The fourth gap of the optical superlattice 0.8 cos 4x + cos 6x

An atom on the infinite line has H = −d²/dx² + V with V = 0.8 cos 4x + cos 6x, of period π, in recoil units. Bound the gap between bands 4 and 5.

Bounds are rounded outwards (lower ones down, upper ones up). Percentages, and bounds on the gap for this V, come from the printed numbers.

V is even, so by Floquet theory gap n lies between the levels aₙ and bₙ that grow out of cos nx and sin nx. Here they are a₄ and b₄, of period π. Subdividing the period proves V ≥ v = −1.49, against −1.8 from the amplitudes alone.

a₄ is the third level among 1, cos 2x, cos 4x, …, where
V × 1 = 0.8 cos 4x + cos 6x
V cos 2x = 0.4 cos 2x + 0.5 cos 4x + 0.4 cos 6x + 0.5 cos 8x
V cos 4x = 0.4 + 0.5 cos 2x + 0.4 cos 8x + 0.5 cos 10x
V cos 6x = 0.5 + 0.4 cos 2x + 0.4 cos 10x + 0.5 cos 12x
V cos 8x = 0.5 cos 2x + 0.4 cos 4x + 0.4 cos 12x + 0.5 cos 14x
Twice the mean of f(H − E)g, for f and g up to cos 8x, is the matrix

  [−2E, 0, 0.8, 1, 0]
  [0, 4.4 − E, 0.5, 0.4, 0.5]
  [0.8, 0.5, 16 − E, 0, 0.4]
  [1, 0.4, 0, 36 − E, 0]
  [0, 0.5, 0.4, 0, 64 − E]

At E = 16.0377 its pivots in Gaussian elimination (exact in sign) are −32.1, −11.6, 0.00373, 19.5 and −0.729. As three are negative, min–max gives a₄ < 16.0377. On the omitted waves H − E ≥ q² + v − E, where q ≥ 10 is the wave number. So the Schur complement is at least the matrix minus Σ uuᵀ/(q² + v − E), with u each wave's column of couplings. For the lower bound take E = 16.0346:

omitted | u | denominator
cos 10x | (0, 0, 0.5, 0.4, 0) | 100 − 1.49 − 16.0346 = 82.4754
cos 12x | (0, 0, 0, 0.5, 0.4) | 144 − 1.49 − 16.0346 = 126.4754
cos 14x | (0, 0, 0, 0, 0.5) | 196 − 1.49 − 16.0346 = 178.4754

The entries that change are
(3, 3): −0.0346 − 0.25/82.4754 ≈ −0.0376312
(3, 4): 0 − 0.2/82.4754 ≈ −0.0024250
(4, 4): 19.9654 − 0.16/82.4754 − 0.25/126.4754 ≈ 19.9614834
(4, 5): 0 − 0.2/126.4754 ≈ −0.0015813
(5, 5): 47.9654 − 0.16/126.4754 − 0.25/178.4754 ≈ 47.9627342

The pivots become −32.1, −11.6, 0.00381, 19.6 and 0.420. As only two are negative, a₄ ≥ 16.0346.

b₄ is the second level among sin 2x, sin 4x, sin 6x, …, where
V sin 2x = −0.4 sin 2x − 0.5 sin 4x + 0.4 sin 6x + 0.5 sin 8x
V sin 4x = −0.5 sin 2x + 0.4 sin 8x + 0.5 sin 10x
V sin 6x = 0.4 sin 2x + 0.4 sin 10x + 0.5 sin 12x
V sin 8x = 0.5 sin 2x + 0.4 sin 4x + 0.4 sin 12x + 0.5 sin 14x
V sin 10x = 0.5 sin 4x + 0.4 sin 6x + 0.4 sin 14x + 0.5 sin 16x
Up to sin 10x the matrix is

  [3.6 − E, −0.5, 0.4, 0.5, 0]
  [−0.5, 16 − E, 0, 0.4, 0.5]
  [0.4, 0, 36 − E, 0, 0.4]
  [0.5, 0.4, 0, 64 − E, 0]
  [0, 0.5, 0.4, 0, 100 − E]

At E = 16.0142 its pivots are −12.4, 0.00594, 20.0, 23.7 and −1.77. As two are negative, b₄ < 16.0142. For the lower bound take E = 16.0141:

omitted | u | denominator
sin 12x | (0, 0, 0.5, 0.4, 0) | 144 − 1.49 − 16.0141 = 126.4959
sin 14x | (0, 0, 0, 0.5, 0.4) | 196 − 1.49 − 16.0141 = 178.4959
sin 16x | (0, 0, 0, 0, 0.5) | 256 − 1.49 − 16.0141 = 238.4959

The entries that change are
(3, 3): 19.9859 − 0.25/126.4959 ≈ 19.98392
(3, 4): 0 − 0.2/126.4959 ≈ −0.00158
(4, 4): 47.9859 − 0.16/126.4959 − 0.25/178.4959 ≈ 47.98323
(4, 5): 0 − 0.2/178.4959 ≈ −0.00112
(5, 5): 83.9859 − 0.16/178.4959 − 0.25/238.4959 ≈ 83.98396

The pivots become −12.4, 0.00604, 20.0, 24.1 and 1.06. As only one is negative, b₄ ≥ 16.0141.

So 0.0204 ≤ a₄ − b₄ ≤ 0.0236. With other numbers of waves in each sector:

waves | b₄ | a₄ | uncertainty/gap | time
3 | [16.0139, 16.0202] | [16.0344, 16.0415] | 65% | 3 ms
4 | [16.0140, 16.0172] | [16.0345, 16.0414] | 49% | 2 ms
5 | [16.01413821, 16.01413854] | [16.0346, 16.0377] | 15% | 2 ms
6 | [16.01413821, 16.01413848] | [16.03468585, 16.03468631] | 0.0036% | 2 ms
7 | [16.01413821, 16.01413826] | [16.03468585, 16.03468615] | 0.0017% | 2 ms
8 | [16.01413821, 16.01413822] | [16.03468585, 16.03468590] | 0.00029% | 2 ms

The gap therefore lies in [0.02054763, 0.02054769].

Perturbatively, a₄ − b₄ is about twice the amplitude for scattering from wave number −4 to 4. Keeping only forward steps:
−4 → 0 → 4: 0.4×0.4/16 ≈ 0.0100
Twice that is about 0.0200, which is 0.973 times the true value.

Changing one amplitude:

amplitude of cos 6x | a₄ − b₄
−1 | [0.0205, 0.0206]
0 | [0.0199, 0.0200]
0.5 | [0.0201, 0.0202]
1 | [0.0205, 0.0206]
2 | [0.0222, 0.0223]
3 | [0.0247, 0.0248]